The second gap of the optical superlattice −6 cos 4x − 6 cos 6x

An atom on the infinite line has H = −d²/dx² + V with V = −6 cos 4x − 6 cos 6x, of period π, in recoil units. Bound the gap between bands 2 and 3.

Bounds are rounded outwards (lower ones down, upper ones up). Percentages, and bounds on the gap for this V, come from the printed numbers.

V is even, so by Floquet theory gap n lies between the levels aₙ and bₙ that grow out of cos nx and sin nx. Here they are a₂ and b₂, of period π. Adding the amplitudes gives V ≥ v = −12.

a₂ is the second level among 1, cos 2x, cos 4x, …, where
V × 1 = −6 cos 4x − 6 cos 6x
V cos 2x = −3 cos 2x − 3 cos 4x − 3 cos 6x − 3 cos 8x
V cos 4x = −3 − 3 cos 2x − 3 cos 8x − 3 cos 10x
Twice the mean of f(H − E)g, for f and g up to cos 4x, is the matrix

  [−2E, 0, −6]
  [0, 1 − E, −3]
  [−6, −3, 16 − E]

At E = 0.77 its pivots in Gaussian elimination (exact in sign) are −1.54, 0.230 and −0.524. As two are negative, min–max gives a₂ < 0.77. On the omitted waves H − E ≥ q² + v − E, where q ≥ 6 is the wave number. So the Schur complement is at least the matrix minus Σ uuᵀ/(q² + v − E), with u each wave's column of couplings. For the lower bound take E = 0.58:

omitted | u | denominator
cos 6x | (−6, −3, 0) | 36 − 12 − 0.58 = 23.42
cos 8x | (0, −3, −3) | 64 − 12 − 0.58 = 51.42
cos 10x | (0, 0, −3) | 100 − 12 − 0.58 = 87.42

The entries that change are
(1, 1): −1.16 − 36/23.42 ≈ −2.69715
(1, 2): 0 − 18/23.42 ≈ −0.76857
(2, 2): 0.42 − 9/23.42 − 9/51.42 ≈ −0.13932
(2, 3): −3 − 9/51.42 ≈ −3.17503
(3, 3): 15.42 − 9/51.42 − 9/87.42 ≈ 15.14202

The pivots become −2.70, 0.0797 and 1.55. As only one is negative, a₂ ≥ 0.58.

b₂ is the lowest level among sin 2x, sin 4x, sin 6x, …, where
V sin 2x = 3 sin 2x + 3 sin 4x − 3 sin 6x − 3 sin 8x
V sin 4x = 3 sin 2x − 3 sin 8x − 3 sin 10x
V sin 6x = −3 sin 2x − 3 sin 10x − 3 sin 12x
Up to sin 6x the matrix is

  [7 − E, 3, −3]
  [3, 16 − E, 0]
  [−3, 0, 36 − E]

At E = 5.82 its pivots are 1.18, 2.55 and −0.234. As one is negative, b₂ < 5.82. For the lower bound take E = 5.72:

omitted | u | denominator
sin 8x | (−3, −3, 0) | 64 − 12 − 5.72 = 46.28
sin 10x | (0, −3, −3) | 100 − 12 − 5.72 = 82.28
sin 12x | (0, 0, −3) | 144 − 12 − 5.72 = 126.28

The entries that change are
(1, 1): 1.28 − 9/46.28 ≈ 1.08553
(1, 2): 3 − 9/46.28 ≈ 2.80553
(2, 2): 10.28 − 9/46.28 − 9/82.28 ≈ 9.97615
(2, 3): 0 − 9/82.28 ≈ −0.10938
(3, 3): 30.28 − 9/82.28 − 9/126.28 ≈ 30.09935

The pivots become 1.09, 2.73 and 0.368. As none is negative, b₂ ≥ 5.72.

So 4.95 ≤ b₂ − a₂ ≤ 5.24. With other numbers of waves in each sector:

waves | a₂ | b₂ | uncertainty/gap | time
2 | [0.56, 1.01] | [5.54, 6.10] | 20% | 2 ms
3 | [0.58, 0.77] | [5.723, 5.818] | 5.6% | 2 ms
4 | [0.58, 0.75] | [5.7416, 5.7463] | 3.4% | 4 ms
5 | [0.61571, 0.61656] | [5.7420, 5.7434] | 0.044% | 2 ms
6 | [0.61576, 0.61614] | [5.742187, 5.742233] | 0.0083% | 2 ms
7 | [0.61578, 0.61589] | [5.74218999, 5.74219062] | 0.0022% | 2 ms
8 | [0.61578952, 0.61579009] | [5.74219001, 5.74219034] | 1.8×10⁻⁵% | 2 ms

The gap therefore lies in [5.12639992, 5.12640082].

Perturbatively, a₂ − b₂ is about twice the amplitude for scattering from wave number −2 to 2. Keeping only forward steps:
−2 → 2: −3
Twice that is about −6.00, which is 1.17 times the true value.

Changing one amplitude:

amplitude of cos 6x | a₂ − b₂
6 | [−5.13, −5.12]
0 | [−5.95, −5.94]
−3 | [−5.71, −5.70]
−6 | [−5.13, −5.12]
−12 | [−3.73, −3.72]
−18 | [−2.58, −2.57]